First hole band in a continuum model of twisted bilayer MoTe₂ at 1.5°

Take a moiré period of 13.4 nm and a mass of 0.6 mₑ, rounded so that a wave p = (h, j), in reciprocal vectors 60° apart, costs 19|p|² = 19(h² + hj + j²) meV. Summing over g = (1, 0), (−1, 1), (0, −1), and with illustrative couplings, one valley's holes see −42 Σ cos(g·r + 145°) in layer 1 and −42 Σ cos(g·r − 145°) in layer 2. Tunnelling out of layer 2 multiplies by −18 Σ exp(iq·r), over q = (−1/3, −1/3), (2/3, −1/3), (−1/3, 2/3). Bloch vector k has p = k + G + K in layer 1 and k + G − K in layer 2, with K = (1/3, 1/3). G is any reciprocal vector. With bands E₁(k) ≤ E₂(k) ≤ …, bound the first one's width W and the gap Δ = min E₂ − max E₁, and test whether the band is topological.

Bounds not marked as approximate are rounded outwards (lower ones down, upper ones up), scaled squared distances up and margins down. Percentages and bounds on W and Δ come from the printed numbers.

The potential is at least −114.2 and the tunnelling at most 54 in norm, so H ≥ 19|p|² − 168.2. Using that on the waves beyond a cutoff, in the Schur complement, gives a lower matrix to set against Ritz's. At Γ and ±K, combine each wave with its turns by 120°, which takes (1, 0) to (−1, 1), and by 240°, weighted by 1, ωᵐ and ω²ᵐ, with ω = exp(2πi/3). H conserves this rotation index m, and the waves with |p|² ≤ 1/3 give these small matrices:

k | m | layer: diagonal entry | size of coupling | lowest level ≤ | with more waves
Γ | 0 | 1: 19/3 − 42 cos 145° ≈ 40.738; 2: 19/3 − 42 cos 145° ≈ 40.738 | 36 | 4.738 | [−35.417, −35.416]
Γ | 1 | 1: 19/3 − 42 cos 265° ≈ 9.994; 2: 19/3 − 42 cos 265° ≈ 9.994 | 18 | −8.006 | [−41.117, −41.116]
Γ | 2 | 1: 19/3 − 42 cos 25° ≈ −31.7316; 2: 19/3 − 42 cos 25° ≈ −31.7316 | 18 | −49.731 | [−72.732, −72.731]
K | 0 | 1: 19/3 − 42 cos 145° ≈ 40.738; 2: 0 | 18√3 | −16.872 | [−71.968, −71.967]
K | 1 | 1: 19/3 − 42 cos 25° ≈ −31.7316 | – | −31.731 | [−71.938, −71.937]
K | 2 | 1: 19/3 − 42 cos 265° ≈ 9.994 | – | 9.994 | [−39.160, −39.159]

Inversion with the layers swapped gives −K the levels of K, with the same m. In the whole zone |k| ≤ 1/√3, and one lower matrix serves for all levels below −70 if the omitted waves lie higher:

waves | omitted waves at least | upper − lower for E₁ and E₂ at the corners
24 | 19(√(13/3) − 1/√3)² − 168.2 ≈ −125 | no bound
42 | 19(√(19/3) − 1/√3)² − 168.2 ≈ −97 | no bound
72 | 19(√(31/3) − 1/√3)² − 168.2 ≈ −36 | up to about 1.4
108 | 19(√(49/3) − 1/√3)² − 168.2 ≈ 60 | up to about 0.019
180 | 19(√(76/3) − 1/√3)² − 168.2 ≈ 209 | up to about 5.3×10⁻⁵

The symmetry k → −k, the rotations and a mirror with complex conjugation leave 1/12 of the zone, a triangle with corners Γ = (0, 0), M = (1/2, 0) and K = (1/3, 1/3). Cut it into cells, and let μ ≤ E₁ be the lower matrix's least eigenvalue. For any point c, μ − 19|k − c|² is concave in k, so its least value at the corners bounds the whole cell. With rounded entries, four triangles give E₁ ≥ −72.969:

corners | μ there | c | 19 × squared distance to c | least difference
Γ, (1/4, 0), (1/12, 1/12) | −72.732, −72.541, −72.665 | (0.1, 0) | 0.190, 0.428, 0.111 | −72.969
(1/12, 1/12), (1/4, 0), (1/6, 1/6) | −72.665, −72.541, −72.481 | (0.14, 0.07) | 0.051, 0.177, 0.241 | −72.722
(1/6, 1/6), M, K | −72.481, −72.222, −71.968 | (0.31, 0.14) | 0.332, 0.553, 0.807 | −72.813
(1/4, 0), M, (1/6, 1/6) | −72.541, −72.222, −72.481 | (0.31, 0.07) | 0.242, 0.527, 0.305 | −72.786

From above, freeze each cell's lowest state at its centre. Its energy is convex in k, so the corners prove E₁ ≤ −71.455, as the two worst cells each keep the better bound that the same test gave on a larger cell, from which they were cut:

corners | frozen state's energy there | bound kept from a larger cell
Γ, (1/4, 0), (1/6, 1/6) | −72.248, −72.389, −72.214 | –
(1/6, 1/6), (1/3, 1/12), K | −72.183, −72.174, −71.386 | −71.455 on (1/6, 1/6), M, K
(1/4, 0), M, (1/6, 1/6) | −72.377, −71.578, −72.205 | –
(1/3, 1/12), M, K | −72.126, −71.940, −71.452 | −71.455 on (1/6, 1/6), M, K

E₂ is bounded from below like E₁, after adding to the lower matrix a large multiple of the projector on the centre's lowest state, which has rank one. Conversely, E₁ ≤ −72.73103 at Γ, E₁ ≥ −71.96742 at K and E₂ ≤ −71.93753 at K, so Δ ≤ 0.02989 and W ≥ 0.76361. The slack is the distance to that, as a share of it. Now bisect the worst cell repeatedly, each half keeping its parent's bound if that is better. Here the corner values and distances aren't rounded.

triangles, at most | min E₁ ≥ | max E₁ ≤ | min E₂ ≥ | W ≤ | slack | time
4 | −72.941 | −71.455 | −72.229 | 1.486 | 95% | 0.8 s
16 | −72.732 | −71.936 | −71.949 | 0.796 | 4.2% | 3.5 s
64 | −72.73125 | −71.96738 | −71.93756 | 0.76387 | 0.034% | 10 s

So 0.76361 ≤ W ≤ 0.76387 and 0.02982 ≤ Δ ≤ 0.02989 meV. The band is isolated, with Δ/W ≥ 0.039, and has m = 2, 0 and 0 at Γ, K and −K. Up to sign, their sum is the Chern number modulo 3, so it isn't zero.

As the bias (half of which is added to layer 1, and half taken from the last layer) varies from its 0 meV, these are the lowest state's m and the least margin by which it lies below the next:

bias | Γ | K | −K
0 | 2, by 1.6 | 0, by 0.029 | 0, by 0.029
5 | 2, by 5.1 | 0, by 4.8 | 1, by 4.7
15 | 2, by 14 | 0, by 14 | 1, by 14
40 | 2, by 37 | 0, by 37 | 1, by 35
80 | 2, by 38 | 0, by 38 | 1, by 38

So bands 1 and 2 touch at −K between 0 and 5.